When does the finite-range well r²(1 − r²)² first bind in the s wave? Pointwise and averaged bounds

Take H = −∇² − g v(r) (ħ = 1, mass ½) in the continuum in three dimensions, with v(r) = r²(1 − r²)² for r < 1 and v = 0 beyond. Bound states with ℓ = 0 appear at g = g₁, g₂, …. Write the radial function at zero energy as f, and bound g₁ by iterating from f₀ = 1 − r²/3. Compare the start 1 − r⁴/5, and the case of ℓ = 1.

Bounds are rounded outwards (lower ones down, upper ones up), and Temple's parameter ρ is rounded down. Errors and gaps come from the printed numbers.

Let h = Gf be the bounded solution of −h″ − 2h′/r = v f on r ≤ 1 with h′(1) = −h(1), which joins on to the radial function 1/r outside. G has a positive kernel and eigenvalues 1/gⱼ, so g₁ lies between the extremes of f/Gf for any positive f (Collatz–Wielandt). Put fₙ₊₁ = Gfₙ.

v f₀ = r² − 7r⁴/3 + 5r⁶/3 − r⁸/3
f₁ = 13/360 − r⁴/20 + r⁶/18 − 5r⁸/216 + r¹⁰/330
f₀/f₁ has an interior minimum just above 27 at r ≈ 0.41, and has its maximum (2/3)/(32/1485) = 495/16 = 30.9375 at r = 1.
v f₁ = 13r²/360 − 13r⁴/180 − r⁶/72 + 7r⁸/45 − 199r¹⁰/1080 + 623r¹²/5940 − 347r¹⁴/11880 + r¹⁶/330
f₂ = 3677/2851200 − 13r⁴/7200 + 13r⁶/7560 + r⁸/5184 − 7r¹⁰/4950 + 199r¹²/168480 − 89r¹⁴/178200 + 347r¹⁶/3231360 − r¹⁸/112860
f₁/f₂ has its minimum (13/360)/(3677/2851200) = 102960/3677 ≈ 28.001 at r = 0, and has its maximum (32/1485)/(499328/654729075) = 440895/15604 ≈ 28.255 at r = 1.

G is symmetric, so aᵢ₊ⱼ = ∫₀¹ r² v fᵢ fⱼ dr depends only on i + j, and each aₖ/aₖ₊₁ is a Rayleigh quotient above g₁.
a₀ = 1/5 − 8/21 + 22/81 − 8/99 + 1/117 = 7456/405405 ≈ 0.01839149
a₁ ≈ 0.00065271171, a₀/a₁ = 1128885/40064 ≈ 28.17704
a₂ ≈ 0.000023195854, a₁/a₂ = 172236075/6120869 ≈ 28.13915
a₃ ≈ 8.2440390×10⁻⁷, a₂/a₃ ≈ 28.13652
a₄ ≈ 2.9300357×10⁻⁸, a₃/a₄ ≈ 28.13631

Temple's inequality needs a number ρ ≤ g₂. Here Tr G = ∫₀¹ r v dr = 1/24 ≈ 0.041667, so g₁ ≤ a₁/a₂ ≤ 28.14 gives g₂ ≥ 1/(1/24 − 1/28.14) ≥ 163. With ρ = 163, g₁ ≥ (ρaₖ₊₁ − aₖ)/(ρaₖ₊₂ − aₖ₊₁) if the numerator is positive, and k = 0 gives about 0.0880005/0.00312821. The row for fₙ gives the extremes of fₙ₋₁/fₙ, and then Temple's lower and Rayleigh's upper bound from the unrounded moments up to a₂ₙ, each pair with its relative gap.

iterate | least ratio | greatest | gap/g₁ | Temple | Rayleigh | gap/g₁
f₁ | 27.0 | 31.0 | 14% | 28.1312 | 28.1392 | 0.028%
f₂ | 28.00 | 28.26 | 0.92% | 28.136265 | 28.136310 | 0.00016%

A validated node count gives 28.13629055 < g₁ < 28.13629056, and g₂ ≈ 335.6. Measured from the middle of that interval, the last step divided the least ratio's error by 8.3 and Rayleigh's by 150. Knowing g₂ ≥ 335 would raise Temple's bound at f₂ to 28.13629009, and cut its error from 0.000091% to 1.7×10⁻⁶%.

Starting instead from f₀ = 1 − r⁴/5:
v f₀ = r² − 2r⁴ + 4r⁶/5 + 2r⁸/5 − r¹⁰/5
f₁ = 1/25 − r⁴/20 + r⁶/21 − r⁸/90 − r¹⁰/275 + r¹²/780
f₀/f₁ has its minimum 1/(1/25) = 25 at r = 0, and has its maximum (4/5)/(1088/45045) = 9009/272 ≈ 33.121 at r = 1.
v f₁ = r²/25 − 2r⁴/25 − r⁶/100 + 31r⁸/210 − 197r¹⁰/1260 + 1147r¹²/17325 − 329r¹⁴/128700 − 133r¹⁶/21450 + r¹⁸/780
f₂ = 145121/100900800 − r⁴/500 + r⁶/525 + r⁸/7200 − 31r¹⁰/23100 + 197r¹²/196560 − 1147r¹⁴/3638250 + 329r¹⁶/35006400 + 7r¹⁸/386100 − r²⁰/327600
f₁/f₂ has its minimum (1/25)/(145121/100900800) = 4036032/145121 ≈ 27.811 at r = 0, and has its maximum (1088/45045)/(48896/57432375) = 21675/764 ≈ 28.370 at r = 1.
a₀ = 1/5 − 2/7 + 1/15 + 4/55 − 9/325 − 2/375 + 1/425 = 146816/6381375 ≈ 0.02300695
a₁ ≈ 0.0008131306, a₀/a₁ = 2506195/88576 ≈ 28.29429
a₂ ≈ 0.00002888729, a₁/a₂ ≈ 28.14839
So a₁/a₂ gives g₁ ≤ 28.149, an error of 0.045% instead of 0.010%, and f₁/f₂ lies between 27.81 and 28.38, a gap of 2.0% instead of 0.92%.

For ℓ = 1, the radial function is r f, −h″ − 4h′/r = v f with h′(1) = −3h(1), and aᵢ₊ⱼ = ∫₀¹ r⁴ v fᵢ fⱼ dr. From f₀ = 1 − 3r²/5:
v f₀ = r² − 13r⁴/5 + 11r⁶/5 − 3r⁸/5
f₁ = 19/1800 − r⁴/28 + 13r⁶/270 − r⁸/40 + 3r¹⁰/650
f₀/f₁ has an interior minimum just above 91 at r ≈ 0.34, and has its maximum (2/5)/(32/12285) = 2457/16 = 153.5625 at r = 1.
v f₁ = 19r²/1800 − 19r⁴/900 − 317r⁶/12600 + 113r⁸/945 − 1187r¹⁰/7560 + 3607r¹²/35100 − 89r¹⁴/2600 + 3r¹⁶/650
f₂ = 7223/70761600 − 19r⁴/50400 + 19r⁶/48600 + 317r⁸/1108800 − 113r¹⁰/122850 + 1187r¹²/1360800 − 3607r¹⁴/8353800 + 89r¹⁶/790400 − r¹⁸/81900
f₁/f₂ has its minimum (19/1800)/(7223/70761600) = 746928/7223 ≈ 103.41 at r = 0, and has its maximum (32/12285)/(45184/1964187225) = 159885/1412 ≈ 113.23 at r = 1.
a₀ = 1/7 − 16/45 + 94/275 − 48/325 + 3/125 = 6112/1126125 ≈ 0.005427461
a₁ ≈ 0.000048932978, a₀/a₁ = 12770451/115136 ≈ 110.9162
a₂ ≈ 4.4859615×10⁻⁷, a₁/a₂ ≈ 109.0802
a₃ ≈ 4.1248473×10⁻⁹, a₂/a₃ ≈ 108.7546
a₄ ≈ 3.7950591×10⁻¹¹, a₃/a₄ ≈ 108.6899
Tr G = 1/72 ≈ 0.013889 and g₁ ≤ a₁/a₂ ≤ 109.1 allow ρ = 211. Temple's quotient at f₂ is about (4.21747×10⁻⁷)/(3.88273×10⁻⁹), so the moments give 108.621 ≤ g₁ ≤ 108.690, while f₁/f₂ lies between 103.4 and 113.3. These gaps are 0.063% and 9.1% of the node count's g₁ ≈ 108.67.